Can H₄³⁺ as a trigonal pyramid hold together at any size?

Nuclei 1–3 (charge 1) are at height z = 0, 0.6a from the z axis, at azimuths 0°, 120° and 240°; nucleus 4 (charge 1) is at (0,0,1.2a). They are held fixed. An electron in ℝ³, at distances r₁, …, r₄ from them, has H = −½Δ − 1/r₁ − 1/r₂ − 1/r₃ − 1/r₄ in atomic units. Does its ground energy E(a), plus the nuclear repulsion, ever fall below hydrogen's −0.5? If the charges are multiplied by t, below which t* does some size fall under the scaled atom's −0.5t²?

Bounds are rounded outwards (lower ones down, upper ones up), with coefficients of −1/a² rounded up and sizes after "up to" rounded down. The gap comes from the printed bounds.

The point group C₃v makes the sites within {1–3} equivalent. The repulsion is u/a with u = 3/1.04 + 3/1.34, which with exact distances is between 5.12 and 5.13. So H₄³⁺ can be bound only where B = a(−0.5 − E) exceeds u.

Large a. For any vector field F, ‖∇ψ + Fψ‖² ≥ 0 shows that E is above the least value of W = potential + ½div F − ½F². Take F radial, of size Z(1 − r²/(0.51a)²), within 0.51a of each nucleus Z, and zero elsewhere. There the other charges Z′, at distances xa, attract by at most Φ/a + Gr/a², with Φ = Σ Z′/x and G = Σ Z′/(x(x − 0.51)). So W ≥ −Z²/2 − Φ/a − Gr/a² + (Z²r²/2 − 2Zr)/(0.51a)². Minimizing over r leaves −Z²/2 − Φ/a − (2 + 0.2601G/Z)²/(0.5202a²). Outside, W is harmonic, and it jumps up on leaving a sphere, so it is no lower. With exact distances and Φ and G rounded up, E is above the least of these:
site 1: Φ = 2/1.04 + 1/1.34 ≈ 2.67 and G = 2/(1.04×0.529) + 1/(1.34×0.832) ≈ 4.54, giving −0.5 − 2.67/a − 19.5/a²;
site 4: Φ = 3/1.34 ≈ 2.24 and G = 3/(1.34×0.832) ≈ 2.69, giving −0.5 − 2.24/a − 14.1/a².

Small a. E rises with a (Lieb–Simon) from the united atom's −8, so B ≤ u up to a = 5.12/7.5 ≥ 0.68. Birman–Schwinger floors carry that on. They keep 6 shells of Sturmians a site, and overstate the attraction by giving all later shells the next one's strength, 1/7:
E(0.68) ≥ −4.16 covers a ≤ 5.12/3.66, so up to 1.3.
E(1.3) ≥ −2.83 covers a ≤ 5.12/2.33, so up to 2.1.
E(2.1) ≥ −2.04 covers a ≤ 5.12/1.54, so up to 3.3.
E(3.3) ≥ −1.48 covers a ≤ 5.12/0.98, so up to 5.2.
E(5.2) ≥ −1.13 covers a ≤ 5.12/0.63, so up to 8.1.
From 8.1 on, the large-a formula gives B ≤ 5.08 ≤ 5.12. So no size of this H₄³⁺ is bound. With 1, 2, 3 and 4 shells the steps only get to 1.8, 3.3, 4.9 and 6.4. It takes 5 steps with 6 shells (0.1 s) and 5 steps with 8 shells (0.3 s).

Charges times t, at size a/t, have t² times the energy and t³ times the repulsion, so t* = sup B/u. (Below it the cluster beats one atom and bare nuclei, though it may still break up in other ways.) The floors below use 15 shells, or where starred Neumann bracketing with a sphere around each nucleus. Between rows E rises, and a²E lies above its chord, being a minimum of functions linear in a. That gives a ceiling on B throughout the stretch from the row before. The last column, from Gaussians, is uncertified.
a | E ≥ | B ≤ | B ≤, throughout | B ≈
0.5 | −4.838 | 2.17 | 2.42 | 2.17
1 | −3.333 | 2.84 | 2.84 | 2.83
1.5 | −2.566 | 3.10 | 3.10 | 3.10
2 | −2.101 | 3.21 | 3.21 | 3.20
2.5 | −1.790 | 3.23 | 3.24 | 3.22
3 | −1.567 | 3.21 | 3.23 | 3.20
4 | −1.273 | 3.10 | 3.21 | 3.08
5 | −1.094 | 2.97 | 3.10 | 2.95
6 | −0.9790 | 2.88 | 2.97 | 2.84
8 | −0.8536 | 2.83 | 2.93 | 2.72
10 | −0.7910 | 2.91 | 2.94 | 2.68
12 | −0.7551 | 3.07 | 3.07 | 2.68
15 | −0.7260 | 3.39 | 3.40 | 2.67
20 | −0.6796* | 3.60 | 3.70 | 2.67
Beyond 20, the large-a formula gives B ≤ 3.65. At a = 2.5 a Sturmian trial function has E ≤ −1.786, so B reaches 3.21. The ceiling 3.7 comes from 15 ≤ a ≤ 20, where B is really about 2.67, so most of the slack there is in the floors. So 3.21/5.13 ≤ t* ≤ 3.7/5.12, or t* is in [0.625, 0.723], a gap of 16% of the lower end.